Stability against breakup of charges (−3, −3, +3, +4) of masses (10, 10, 2, 1)

Four point charges move in continuous three-dimensional space, with H = Σ pᵢ²/2mᵢ + Σᵢ<ⱼ qᵢqⱼ/rᵢⱼ and ħ = 1. Particles 1 to 4 have charges −3, −3, +3, +4 and masses 10, 10, 2, 1. E is the bottom of the spectrum, at zero total momentum, with identical particles symmetric in space. Labels such as 13 name groups of particles. Is there a bound state, and by how much?

All bounds are rounded outwards (lower ones down, upper ones up), with T and the required −V rounded up. Percentages come from the printed numbers and, except the first trial function's, are rounded down.

By the HVZ theorem the continuum starts at the lowest breakup into two fragments. A trial energy proves binding only against lower bounds on those. A fragment with no attraction counts as 0, and a pair with attraction −g/r and ν = 1/mᵢ + 1/mⱼ has −g²/(2ν). Triples are bounded below by a verified local energy (Barta) or by their pairs. Upper bounds come from Gaussians or from their own breakups. Rounded outwards:
13, 23: g = 9, ν = 0.6, energy −67.5
14, 24: g = 12, ν = 1.1, energy [−65.455, −65.454]
123: [−73.280, −73.026], at least 8.1% below its pair 13
124: [−87.659, −87.492], at least 33% below its pair 14
134, 234: [−67.776, −67.500], not shown to be below its pair 13

The breakups, up to symmetry, are:
fragments | their charges | energy
13 + 24 | 0, +1 | [−132.955, −132.954]
124 + 3 | −2, +3 | [−87.659, −87.492]
123 + 4 | −3, +4 | [−73.280, −73.026]
134 + 2 | +4, −3 | [−67.776, −67.500]
12 + 34 | −6, +7 | 0
The lowest is 13 + 24.

A first trial function is exp(−Σ aᵢⱼrᵢⱼ²), with a₁₃ = a₂₃ = 29, a₁₄ = a₂₄ = 14 and the rest zero. Its kinetic energy is (3/2)Σaν ≈ (3/2)(2 × 29 × 0.6 + 2 × 14 × 1.1) ≈ 98.4. Each ⟨1/r⟩ is √(8/(πΩ)), where Ω is the pair's resistance in a network of conductances aᵢⱼ: Ω₁₂ = 0.04651, Ω₁₃ = Ω₂₃ = 0.02887, Ω₁₄ = Ω₂₄ = 0.04734, Ω₃₄ = 0.05296. The potential energy is 9 × 7.399 − 18 × 9.392 − 24 × 7.334 + 12 × 6.934 ≈ −195.3. The total, about −96.9, is 27% short of −132.955.

Sums of such Gaussians, symmetrized and with every aᵢⱼ locally optimized as a random search adds terms, under a growing cap on their widths, give in ball arithmetic the upper bounds U. Margins are relative, and rounded down.
Gaussians | U | margin below −132.955 | seconds
1 | −114.8 | −13.7% | 0.02
3 | −132.3 | −0.493% | 0.08
8 | −139.7 | 5.07% | 0.3
20 | −141.895 | 6.72% | 0.9
60 | −142.288 | 7.01% | 2.3
200 | −142.322 | 7.04% | 15

U first passes −132.955 with eight Gaussians. The system is bound, by at least 9.36. A separate splitting of H into triples gives E ≥ −174.15, so the binding energy is at most 41.2.

In the last trial state (⟨1/r⟩ is rounded so as to raise the energy, and ⟨r⟩ is uncertified):
pairs | qᵢqⱼ | ⟨1/r⟩ | ⟨r⟩ | ⟨r⟩ of the pair alone
12 | +9 | 7.3817 | 0.163 | –
13, 23 | −9 | 11.341 | 0.137 | 0.100
14, 24 | −12 | 9.2098 | 0.162 | 0.138
34 | +12 | 6.1760 | 0.209 | –
Its potential energy is thus V ≤ −284.62, and its kinetic energy is found to be T ≤ 112.19/m₁ + 112.19/m₂ + 110.39/m₃ + 64.692/m₄. For other masses the same state, best dilated, gives E ≤ −V²/(4T). That proves binding if it's below each breakup whose fragments don't have opposite charges, since a 1/r tail binds any that do. For example:
change | T | E ≤ | those breakups ≥ | verdict
m₁ × 0.8 | 145.13 | −139.54 | −131.50 (14 + 23) | bound
m₁ × 1.25 | 140.09 | −144.56 | −135.29 (13 + 24) | bound
m₃ × 0.8 | 156.13 | −129.71 | −121.32 (13 + 24) | bound
m₃ × 1.25 | 131.29 | −154.25 | −146.46 (13 + 24) | bound
m₄ × 0.8 | 158.50 | −127.77 | −120.84 (13 + 24) | bound
m₄ × 1.25 | 129.39 | −156.52 | −147.50 (13 + 24) | bound
m₁ and m₂ × 0.8 | 147.94 | −136.89 | −128.80 (13 + 24) | bound
m₁ and m₂ × 1.25 | 137.84 | −146.92 | −136.50 (13 + 24) | bound
At the original masses it's enough that −V ≥ 275.13 > √(4 × 142.33 × 132.955). The repulsions add up to at most 140.6 and can only raise thresholds, so they could all be 6.7% stronger.

Suppose that only one level of the trial state's symmetry lay below ρ = −132.955, which isn't proved. With the state's variance of 374 and ρ − U ≥ 9.36, Temple's inequality would give E ≥ −142.3224 − 374/9.36 ≥ −182.3, no better than −174.15. A further calculation, which weights the residual by the inverse kinetic energy (Lehmann and Goerisch), would give −142.3709. Without the hypothesis, this shows only that some level lies between that value and ρ.